A sum of squares for a p-wave superconductor on an open chain of three sites

The c are fermion operators, and n = c†c. The number of particles is free. Enclose the lowest eigenvalue E₀ of
  (a) H = −n₁ − n₂ − n₃ + (c₂c₁ + c₃c₂ − c†₁c₂ − c†₂c₃ + h.c.)
  (b) H = −2n₁ + 2n₂ − 2n₃ + (2c₂c₁ + 2c₃c₂ − c†₁c₂ − c†₂c₃ + h.c.)

Bounds are rounded outwards (lower ones down, upper ones up). Unless stated otherwise, percentages come from the rounded numbers as printed.

(a) The aim is to write the energy as a constant plus squares A†A, whose means cannot be negative. H is unchanged by complex conjugation. Average the ground state over the group that this generates, and write ≃ between operators that then have equal means. Then H ≃ −n₁ − n₂ − n₃ + 2c₂c₁ + 2c₃c₂ − 2c†₁c₂ − 2c†₂c₃. Take
  A₁ = 3c₁ − 8c₂ + 2c₃ + 6c†₁ − 9c†₃
    A₁†A₁ = 117 − 27n₁ + 64n₂ − 77n₃ + (48c₂c₁ − 39c₃c₁ + 72c₃c₂ − 24c†₁c₂ + 60c†₁c₃ − 16c†₂c₃ + h.c.) ≃ 117 − 27n₁ + 64n₂ − 77n₃ + 96c₂c₁ − 78c₃c₁ + 144c₃c₂ − 48c†₁c₂ + 120c†₁c₃ − 32c†₂c₃
  A₂ = 2c₂ − c₃ − 5c†₁
    A₂†A₂ = 25 − 25n₁ + 4n₂ + n₃ + (10c₂c₁ − 5c₃c₁ − 2c†₂c₃ + h.c.) ≃ 25 − 25n₁ + 4n₂ + n₃ + 20c₂c₁ − 10c₃c₁ − 4c†₂c₃
  A₃ = c₁ − c₃ + 2c†₁ + 4c†₂ + 2c†₃
    A₃†A₃ = 24 − 3n₁ − 16n₂ − 3n₃ + (4c₂c₁ + 4c₃c₁ + 4c₃c₂ − 8c†₁c₂ − 5c†₁c₃ − 8c†₂c₃ + h.c.) ≃ 24 − 3n₁ − 16n₂ − 3n₃ + 8c₂c₁ + 8c₃c₁ + 8c₃c₂ − 16c†₁c₂ − 10c†₁c₃ − 16c†₂c₃
Let W = A₁†A₁ + 2A₂†A₂ + 12A₃†A₃, and compare it with the energy term by term:
operator | coefficient in W | in 120H
c†₁c₂ | −48 + 12·(−16) = −240 | −240
c†₂c₃ | −32 + 2·(−4) + 12·(−16) = −232 | −240
c₂c₁ | 96 + 2·20 + 12·8 = 232 | 240
c₃c₂ | 144 + 12·8 = 240 | 240
n₁ | −27 + 2·(−25) + 12·(−3) = −113 | −120
n₂ | 64 + 2·4 + 12·(−16) = −120 | −120
n₃ | −77 + 2 + 12·(−3) = −111 | −120
c†₁c₃ | 120 + 12·(−10) = 0 | 0
c₃c₁ | −78 + 2·(−10) + 12·8 = −2 | 0
1 | 117 + 2·25 + 12·24 = 455 | 0
So 120H ≃ W − 455 − 7n₁ − 9n₃ + 8c₂c₁ + 2c₃c₁ − 8c†₂c₃. As ⟨W⟩ ≥ 0 and products of n's have means in [0, 1] and the other terms in [−½, ½], E₀ ≥ (−455 − 7 − 9 − 4 − 1 − 4)/120 = −4.

For an upper bound, take the state (unnormalized; a ket lists its sites' occupations, and its own creation operators stand in the order of those sites):
  3|100⟩ + 2|010⟩ + 3|001⟩ − 7|111⟩ on sites 1, 2 and 3, with ⟨c†₁c₂⟩ = ⟨c†₂c₃⟩ = 6/71, ⟨c₂c₁⟩ = ⟨c₃c₂⟩ = −21/71, ⟨n₁⟩ = ⟨n₃⟩ = 58/71, ⟨n₂⟩ = 53/71
This gives −4·(6/71) = −24/71 from the hopping, 4·(−21/71) = −84/71 from the pairing and −2·(58/71) − 53/71 = −169/71 from the site terms. So ⟨H⟩ = −277/71 ≤ −3.9014.

Hence −4 ≤ E₀ ≤ −3.9014, a gap of 6.5% of the energy that the trial state gains by hopping and pairing (1.521). Numerically (uncertified) E₀ ≈ −3.9032, so the lower bound has 98% of the slack. Of the unrounded lower bound's slack in the ground state, in shares rounded to add up, the squares in turn hold 9%, 5%, 5%, and the leftover terms 81%.

(b) Average as before. Then H ≃ −2n₁ + 2n₂ − 2n₃ + 4c₂c₁ + 4c₃c₂ − 2c†₁c₂ − 2c†₂c₃. Take
  A₁ = 7c₂ − 2c₃ + 3c†₂ + 9c†₃
    A₁†A₁ = 90 + 40n₂ − 77n₃ + (69c₃c₂ − 41c†₂c₃ + h.c.) ≃ 90 + 40n₂ − 77n₃ + 138c₃c₂ − 82c†₂c₃
  A₂ = 3c₁ − 13c₂ + 16c†₁ + 5c†₂ − c†₃
    A₂†A₂ = 282 − 247n₁ + 144n₂ − n₃ + (223c₂c₁ − 3c₃c₁ + 13c₃c₂ − 119c†₁c₂ + 16c†₁c₃ + 5c†₂c₃ + h.c.) ≃ 282 − 247n₁ + 144n₂ − n₃ + 446c₂c₁ − 6c₃c₁ + 26c₃c₂ − 238c†₁c₂ + 32c†₁c₃ + 10c†₂c₃
  A₃ = 3c₁ − 4c₃ + 5c†₂ + c†₃
    A₃†A₃ = 26 + 9n₁ − 25n₂ + 15n₃ + (15c₂c₁ + 3c₃c₁ + 20c₃c₂ − 12c†₁c₃ − 5c†₂c₃ + h.c.) ≃ 26 + 9n₁ − 25n₂ + 15n₃ + 30c₂c₁ + 6c₃c₁ + 40c₃c₂ − 24c†₁c₃ − 10c†₂c₃
Let W = 3A₁†A₁ + A₂†A₂ + A₃†A₃:
operator | in W | in 120H
c†₁c₂ | −238 | −240
c†₂c₃ | 3·(−82) + 10 − 10 = −246 | −240
c₂c₁ | 446 + 30 = 476 | 480
c₃c₂ | 3·138 + 26 + 40 = 480 | 480
n₁ | −247 + 9 = −238 | −240
n₂ | 3·40 + 144 − 25 = 239 | 240
n₃ | 3·(−77) − 1 + 15 = −217 | −240
c₃c₁ | −6 + 6 = 0 | 0
c†₁c₃ | 32 − 24 = 8 | 0
1 | 3·90 + 282 + 26 = 578 | 0
So 120H ≃ W − 578 − 2n₁ + n₂ − 23n₃ + 4c₂c₁ − 2c†₁c₂ − 8c†₁c₃ + 6c†₂c₃. Thus E₀ ≥ (−578 − 2 − 23 − 2 − 1 − 4 − 3)/120 = −613/120 ≥ −5.1084.

For an upper bound, take the state:
  3|100⟩ + |010⟩ + 3|001⟩ − 4|111⟩ on sites 1, 2 and 3, with ⟨c†₁c₂⟩ = ⟨c†₂c₃⟩ = 3/35, ⟨c₂c₁⟩ = ⟨c₃c₂⟩ = −12/35, ⟨n₁⟩ = ⟨n₃⟩ = 5/7, ⟨n₂⟩ = 17/35
This gives −4·(3/35) = −12/35 from the hopping, 8·(−12/35) = −96/35 from the pairing and −4·(5/7) + 2·(17/35) = −66/35 from the site terms. So ⟨H⟩ = −174/35 ≤ −4.9714.

Hence −5.1084 ≤ E₀ ≤ −4.9714, a gap of 4.4% of the energy that the trial state gains by hopping and pairing (3.086). Numerically E₀ ≈ −4.9754, so the lower bound has 97% of the slack. The squares hold 2%, 4%, 4%, and the leftover terms 90%.